Local energies of the spin-(3/2, 1) Ising bond-alternating chain with a field along x

Each cell n ∈ ℤ has spins aₙ and bₙ of lengths 3/2 and 1 (ħ = 1), and

H = Σₙ [aᶻₙbᶻₙ + 0.5 bᶻₙaᶻₙ₊₁ − aˣₙ − bˣₙ].

Bound the ground-state energy per cell, e, by Barta's inequality with Jastrow functions.

Bounds are rounded outwards (lower ones down, upper ones and ⟨H⟩ up). Gaps come from the printed bounds.

No off-diagonal element in the z basis is positive. The ground state is then nonnegative, so for any ψ > 0, e is an average of the local energy Hψ/ψ per cell over configurations, and at least its minimum. For spins of length s and z component m, put ψ = φ Π √binomial(2s, s + m). A step from m to m ± 1 then contributes s ∓ m in place of a square root. A pattern lists the sites in the order a₁, b₁, a₂, … and repeats. In patterns, +, 0 and − are m = 1, 0 and −1. Single and double arrows are m = ±½ and ±3/2.

For φ = 1 the local energy is −0.25 on ⇑+, −2.5 on ⇑0, −4.75 on ⇑−, −1.75 on ↑+ and −3.25 on ↑−, and a search of all patterns finds nothing lower than −4.75.

For φ = Πₙ u^((aᶻₙ)²) v^((bᶻₙ)²), lowering aᶻₙ multiplies φ by u^(−2aᶻₙ + 1); lowering bᶻₙ, by v^(−2bᶻₙ + 1) (with the values before the move).

pattern | local energy | at u = 3/2, v = 3/2
⇑+ | 2.25 − 1.5u⁻² − v⁻¹ | 0.9167
⇑0 | −1.5u⁻² − v | −2.1667
⇑− | −2.25 − 1.5u⁻² − v⁻¹ | −3.5833
↑+ | −0.25 − v⁻¹ − 0.5u² | −2.0417
↑0 | −1 − v − 0.5u² | −3.6250
↑− | −1.75 − v⁻¹ − 0.5u² | −3.5417

Each piece of the local energy depends on at most two consecutive spins, so a configuration is a path through overlapping words, and the lowest is a cycle. The table shows a few, including the lowest from a search of them all, the pattern ↑0, so e ≥ −3.625.

For φ = Πₙ u^((aᶻₙ)²) v^(2 aᶻₙbᶻₙ) w^((bᶻₙ)²) t^(2 bᶻₙaᶻₙ₊₁), lowering aᶻₙ multiplies φ by u^(−2aᶻₙ + 1) v^(−2bᶻₙ) t^(−2bᶻₙ₋₁); lowering bᶻₙ, by v^(−2aᶻₙ) w^(−2bᶻₙ + 1) t^(−2aᶻₙ₊₁).

pattern | local energy | at u = 7/6, v = 6/7, w = 4/3, t = 6/7
⇑+ | 2.25 − 1.5u⁻²v⁻²t⁻² − v⁻³w⁻¹t⁻³ | −1.6829
⇑0 | −1.5u⁻² − 0.5(v⁻³wt⁻³ + v³wt³) | −3.0475
⇑− | −2.25 − 1.5u⁻²v²t² − v³w⁻¹t³ | −3.1423
↑+ | 0.75 − v⁻²t⁻² − v⁻¹w⁻¹t⁻¹ − 0.5u²v²t² | −2.4908
↑− | −0.75 − vw⁻¹t − v²t² − 0.5u²v⁻²t⁻² | −3.1016
⇑−↑0 | −0.875 − 0.75u⁻²v² − 0.25(v⁻¹wt⁻³ + vwt³ + u²t⁻²) − 0.5(t² + v³w⁻¹t) | −3.1102

With words of three spins, the search finds no cycle below the pattern ⇑−, so e ≥ −3.1423.

A matrix-product state of bond dimension 16 gives e ≤ −2.975. Each row below optimizes one factor for every product of z components of its type and of even degree. Distances count places in the order above. The factors printed above were simplified, so a row of the same type can do better. A gap is the distance to −2.975 as a fraction of |e| ≈ 2.975.

products | factors | e ≥ | gap | some lowest patterns | ⟨H⟩ in ψ | time
one site | 2 | −3.595 | 21% | ↓+, ↓0, ⇓+ | −2.129 | 0.02 s
pairs, distance ≤ 1 | 4 | −3.113 | 4.6% | ⇑0, ⇑−, ↓+ | −2.805 | 0.02 s
pairs, distance ≤ 2 | 6 | −3.084 | 3.7% | ⇑−, ⇓+, ⇑−↑0 | −2.852 | 0.02 s
pairs, distance ≤ 3 | 8 | −3.078 | 3.5% | ⇑−, ⇓+, ⇑0⇑− | not computed | 0.1 s
degree ≤ 4, distance ≤ 1 | 8 | −3.073 | 3.3% | ⇑+, ⇑0, ⇑− | −2.852 | 0.09 s
degree ≤ 4, distance ≤ 2 | 20 | −3.011 | 1.2% | ⇑−, ↑0, ↓+ | −2.895 | 0.7 s

So local energies and that state give −3.011 ≤ e ≤ −2.975. The lower bound comes from the optimized factors of the row “degree ≤ 4, distance ≤ 2”, by a separate certificate that is not printed. For comparison, locally translation-invariant density matrices on four spins give e ≥ −2.988 (0.3 s), a gap of 0.013, which is 2.8 times narrower than the 0.036 of local energies. Altogether, with those density matrices, −2.988 ≤ e ≤ −2.975.